Two-electron density-matrix bounds for H₂NSi⁻ with N–H1 at 1.7 Å, (8e, 7o)

The model geometry is planar C2v, with these bond lengths in Å: Si–N 1.77; each N–H 1.02. Angle: H1–N–H2 109°. From there N–H1 is set to 1.7 Å, the pieces moving rigidly. H is the Coulomb Hamiltonian of 8 electrons in the 7 natural orbitals of a ¹A′ CASSCF/cc-pVDZ solution, with 8 inner orbitals (6 a′, 2 a″) kept full. This finite model is defined by its integrals in double precision, and its lower bounds say nothing about the continuum.

Orbitals (Cs labels; main atomic weights):
1 (a′): σ(Si–N); N 2p 41%, Si 3s 28%, N 2s 20%
2 (a′): mixed; N 2p 39%, Si 3p 26%, Si 3s 17%
3 (a′): on Si; Si 3s 42%, Si 3p 42%
4 (a′): mixed; H1 1s 53%, Si 3p 35%
5 (a′): σ*(N–H1); H1 1s 37%, N 2p 30%, Si 3p 25%
6 (a″): Si 3pπ
7 (a′): σ*(Si–N); Si 3p 52%, N 2p 22%

The determinant Φ with occupations |2222000⟩ lies at −344.3365 hartree. E is H's lowest singlet eigenvalue, in millihartree (mEh) from there, and −E will be called the correlation energy. How closely does each positivity condition bound E, and what does it forbid?

Energy bounds are rounded outwards (lower ones down, upper ones up). The gaps and percentages that follow come from the printed numbers, and are rounded down where marked ≥.

⟨H⟩ is linear in the one- and two-electron density matrices (the moments), so its minimum under conditions that every state obeys is a lower bound, here certified in interval arithmetic. The minimizing moments are called the optimum. With annihilators a, occupations n = a†a and their total N, ⟨B†B⟩ ≥ 0 for any linear combination B of monomials aa (D), a†a† (Q) or a†a (G). For aaa (T1) or a†aa (T2), the three-electron terms cancel in ⟨B†B + BB†⟩ ≥ 0. The moments are spin-invariant, and obey the sum rules ⟨X(N − 8)⟩ = ⟨XS_z⟩ = 0 for X = 1 or a†a. So the 8 electrons form 10 singlet and 18 triplet pairs, and the 6 holes 6 and 9. The 437 distinct moments fill blocks of these sizes.
operators | A′ | A″
D, Q, spin 0 | 22 | 6
D, Q, spin 1 | 15 | 6
G, spin 0 | 37 | 12
G, spin 1 | 37 | 12
T1, spin 1/2 | 76 | 36
T1, spin 3/2 | 20 | 15
T2, spin 1/2 | 234 | 109
T2, spin 3/2 | 96 | 51

H couples Φ by V = 119 mEh to a function with occupations |2220200⟩ that lies Δ = 330 above it, so those two alone reach about Δ/2 − √(V² + Δ²/4) = −38. Full CI (280 ¹A′ functions) gives a state Ψ with the leading weights |2222000⟩ 0.869, |2220200⟩ 0.081, |2202020⟩ 0.016, |2022200⟩ 0.0062, |2112101⟩ 0.0045, |1122101⟩ 0.0034 and occupations 1.984, 1.972, 1.946, 1.827, 0.199, 0.046, 0.026. Ψ proves E ≤ −88.015 and is numerically exact, so a lower bound's gap to that is its own slack. Among cheaper upper bounds, CISD (55 functions) gives −81.4, CISDT (135 functions) gives −83.9 and CISDTQ (230 functions) gives −87.904.

In the ladder, Pauli caps each spin orbital at one electron. An eigenvalue is the least value of a condition's mean square over B with coefficients of norm 1, and the last column has those below −10⁻⁵ of the next two conditions, at each optimum.
conditions | E ≥ | gap | gap over −E | seconds | eigenvalues
D | −3759 | 3670.985 | 4171% | 0.1 | Q −3.0, G −12
D+Pauli | −2685 | 2596.985 | 2951% | 0.1 | Q −1.0, G −5.3
DQ | −296 | 207.985 | 236% | 0.1 | G −1.2, T1 −0.38
DG | −121.0 | 32.985 | 37% | 0.2 | Q −0.11, T1 −0.11
DQG | −96.28 | 8.265 | 9.4% | 0.2 | T1 −0.010, T2 −0.019
DQG+T1 | −90.61 | 2.595 | 2.9% | 0.5 | T2 −0.0045
DQG+T2 | −88.259 | 0.244 | 0.28% | 2.4 | T1 −0.00016
DQG+T1+T2 | −88.247 | 0.232 | 0.26% | 2.7 | –

D alone lets orbital 1 [σ(Si–N)] hold 3.21 electrons, and Pauli closes 29% of the D gap.

The D+Pauli optimum violates Q, for example on orbital 1 [σ(Si–N)]. For B = a†₁↑a†₁↓, B†B = (1−n₁↑)(1−n₁↓) = 1 − n₁↑ − n₁↓ + n₁↑n₁↓ has the mean 0.003 in Ψ, but −0.553 in that optimum. In all, Q closes 92% of the D+Pauli gap. Imposing this inequality alone gives E ≥ −2676, or 0.4% of the gain from Q.

The DQ optimum violates G, for example on orbitals 4 [mixed], 5 [σ*(N–H1)] and 6 [Si 3pπ]. Take B₁ = a†₅↑a₆↓ and B₂ = a†₄↑a₆↓.
rounded mean of | Ψ | DQ
B₁†B₁ = (1−n₅↑)n₆↓ = n₆↓ − n₅↑n₆↓ | 0.021 | 0.160
B₂†B₂ = (1−n₄↑)n₆↓ = n₆↓ − n₄↑n₆↓ | 0.003 | 0.035
B₁†B₂ = −n₆↓a†₄↑a₅↑ | 0.000 | −0.199
In the last column the cross term's size exceeds the Cauchy–Schwarz limit √(0.160×0.035) = 0.075. For B = B₁ + B₂, ⟨B†B⟩ = 0.160 + 0.035 − 2×0.199 = −0.203, against 0.024 in Ψ. In all, G closes 96% of the DQ gap. Imposing this 2×2 block alone gains next to nothing. All of G on these 3 orbitals gives E ≥ −294, or 1.0% of the gain from G.

The DG optimum violates Q, for example on orbitals 2, 4 [mixed] and 5 [σ*(N–H1)]. Take B₁ = a†₅↑a†₅↓, B₂ = a†₄↑a†₄↓ and B₃ = a†₂↑a†₂↓.
rounded mean of | Ψ | DG
B₁†B₁ = (1−n₅↑)(1−n₅↓) = 1 − n₅↑ − n₅↓ + n₅↑n₅↓ | 0.895 | 0.814
B₂†B₂ = (1−n₄↑)(1−n₄↓) = 1 − n₄↑ − n₄↓ + n₄↑n₄↓ | 0.084 | 0.092
B₃†B₃ = (1−n₂↑)(1−n₂↓) = 1 − n₂↑ − n₂↓ + n₂↑n₂↓ | 0.007 | 0.024
B₁†B₂ = a₅↓a₅↑a†₄↑a†₄↓ = a†₄↑a†₄↓a₅↓a₅↑ | −0.272 | −0.293
B₁†B₃ = a₅↓a₅↑a†₂↑a†₂↓ = a†₂↑a†₂↓a₅↓a₅↑ | −0.076 | −0.173
B₂†B₃ = a₄↓a₄↑a†₂↑a†₂↓ = a†₂↑a†₂↓a₄↓a₄↑ | 0.023 | −0.017
For B = B₁ + 2B₂ + 2B₃, the last column gives ⟨B†B⟩ = 0.814 + 4×0.092 + 4×0.024 − 4×0.293 − 4×0.173 − 8×0.017 = −0.722, against 0.051 in Ψ. In all, Q closes 75% of the DG gap. Imposing this 3×3 block alone gives E ≥ −116.6, or 18% of the gain from Q. All of Q on these 3 orbitals gives E ≥ −111.2, or 40% of that gain.

The DQG optimum violates T1, for example on orbitals 1 [σ(Si–N)], 3 [on Si] and 7 [σ*(Si–N)]. For B = a₇↑a₃↑a₁↑ (braces are anticommutators), {B†, B} = n₁↑n₃↑n₇↑ + (1−n₁↑)(1−n₃↑)(1−n₇↑) = 1 − n₁↑ − n₃↑ − n₇↑ + n₁↑n₃↑ + n₁↑n₇↑ + n₃↑n₇↑ has the mean 0.002 in Ψ, but −0.004 in that optimum. In all, T1 closes 69% of the DQG gap. Imposing this inequality alone gives E ≥ −95.95, or 5.8% of the gain from T1. All of T1 on these 3 orbitals gives E ≥ −95.93, or 6.2% of that gain.

The DQG optimum violates T2, for example on orbitals 3 [on Si], 6 [Si 3pπ] and 7 [σ*(Si–N)]. Take B₁ = a†₃↓a₇↑a₆↓ and B₂ = a†₆↑a₇↑a₃↑.
rounded mean of | Ψ | DQG
{B₁†, B₁} = (1−n₃↓)n₆↓n₇↑ + n₃↓(1−n₆↓)(1−n₇↑) = n₃↓ − n₃↓n₆↓ − n₃↓n₇↑ + n₆↓n₇↑ | 0.9602 | 0.9651
{B₂†, B₂} = n₃↑(1−n₆↑)n₇↑ + (1−n₃↑)n₆↑(1−n₇↑) | 0.0280 | 0.0183
{B₁†, B₂} = [n₇↑ + (1−n₇↑)]a†₆↑a†₆↓a₃↓a₃↑ = a†₆↑a†₆↓a₃↓a₃↑ | −0.1330 | −0.1432
In the last column the cross term's size exceeds the Cauchy–Schwarz limit √(0.9651×0.0183) = 0.1329. For B = B₁ + 6B₂, ⟨B†B + BB†⟩ = 0.9651 + 36×0.0183 − 12×0.1432 = −0.0945, against 0.3722 in Ψ. In all, T2 closes 97% of the DQG gap. Imposing this 2×2 block alone gives E ≥ −96.23, or 0.6% of the gain from T2. All of T2 on these 3 orbitals gives E ≥ −96.16, or 1.5% of that gain.

The DQG+T1 optimum violates T2, for example on orbitals 4 [mixed], 5 [σ*(N–H1)] and 6 [Si 3pπ]. Take B₁ = a†₆↓a₆↑a₅↑ and B₂ = a†₆↓a₆↑a₄↑.
rounded mean of | Ψ | DQG+T1
{B₁†, B₁} = n₅↑n₆↑(1−n₆↓) + (1−n₅↑)(1−n₆↑)n₆↓ = n₆↓ + n₅↑n₆↑ − n₅↑n₆↓ − n₆↑n₆↓ | 0.00000 | 0.00037
{B₂†, B₂} = n₄↑n₆↑(1−n₆↓) + (1−n₄↑)(1−n₆↑)n₆↓ | 0.00000 | −0.00001
{B₁†, B₂} = [n₆↑(1−n₆↓) − (1−n₆↑)n₆↓]a†₅↑a₄↑ = (n₆↑ − n₆↓)a†₅↑a₄↑ | 0.00000 | −0.00026
The last column's −0.00001 for B₂ is already impossible, and the cross term makes it worse. For B = B₁ + 2B₂, ⟨B†B + BB†⟩ = 0.00037 − 4×0.00001 − 4×0.00026 = −0.00071, against 0.00000 in Ψ. In all, T2 closes 91% of the DQG+T1 gap. Imposing this 2×2 block alone gains next to nothing. All of T2 on these 3 orbitals gains next to nothing.

The optima's moments, here and above, are uncertified. In this selection, n with no arrow counts both spins, and S is an orbital's spin.
rounded mean of | Ψ | DQG+T1+T2 | DQG+T1 | DQG | DQ
n₁ | 1.984 | 1.984 | 1.984 | 1.981 | 1.853
n₂ | 1.972 | 1.972 | 1.969 | 1.957 | 1.615
n₃ | 1.946 | 1.945 | 1.941 | 1.935 | 1.602
n₄ | 1.827 | 1.826 | 1.823 | 1.813 | 1.141
n₅ | 0.199 | 0.200 | 0.204 | 0.223 | 0.709
n₆ | 0.046 | 0.047 | 0.050 | 0.061 | 0.806
n₇ | 0.026 | 0.027 | 0.029 | 0.031 | 0.274
a†₅↑a†₅↓a₄↓a₄↑ | −0.272 | −0.272 | −0.272 | −0.269 | −0.096
a†₆↑a†₆↓a₃↓a₃↑ | −0.133 | −0.133 | −0.136 | −0.143 | −0.066
a†₅↑a†₅↓a₂↓a₂↑ | −0.076 | −0.076 | −0.083 | −0.096 | −0.187
S₂·S₅ | −0.007 | −0.007 | −0.007 | −0.007 | 0.000
S₃·S₇ | −0.004 | −0.004 | −0.004 | −0.005 | −0.032

So −88.247 ≤ E ≤ −88.015. CISD provably holds at least 81.4/96.28 ≥ 84.5% of the correlation energy by DQG, and 81.4/88.247 ≥ 92.2% by DQG+T1+T2.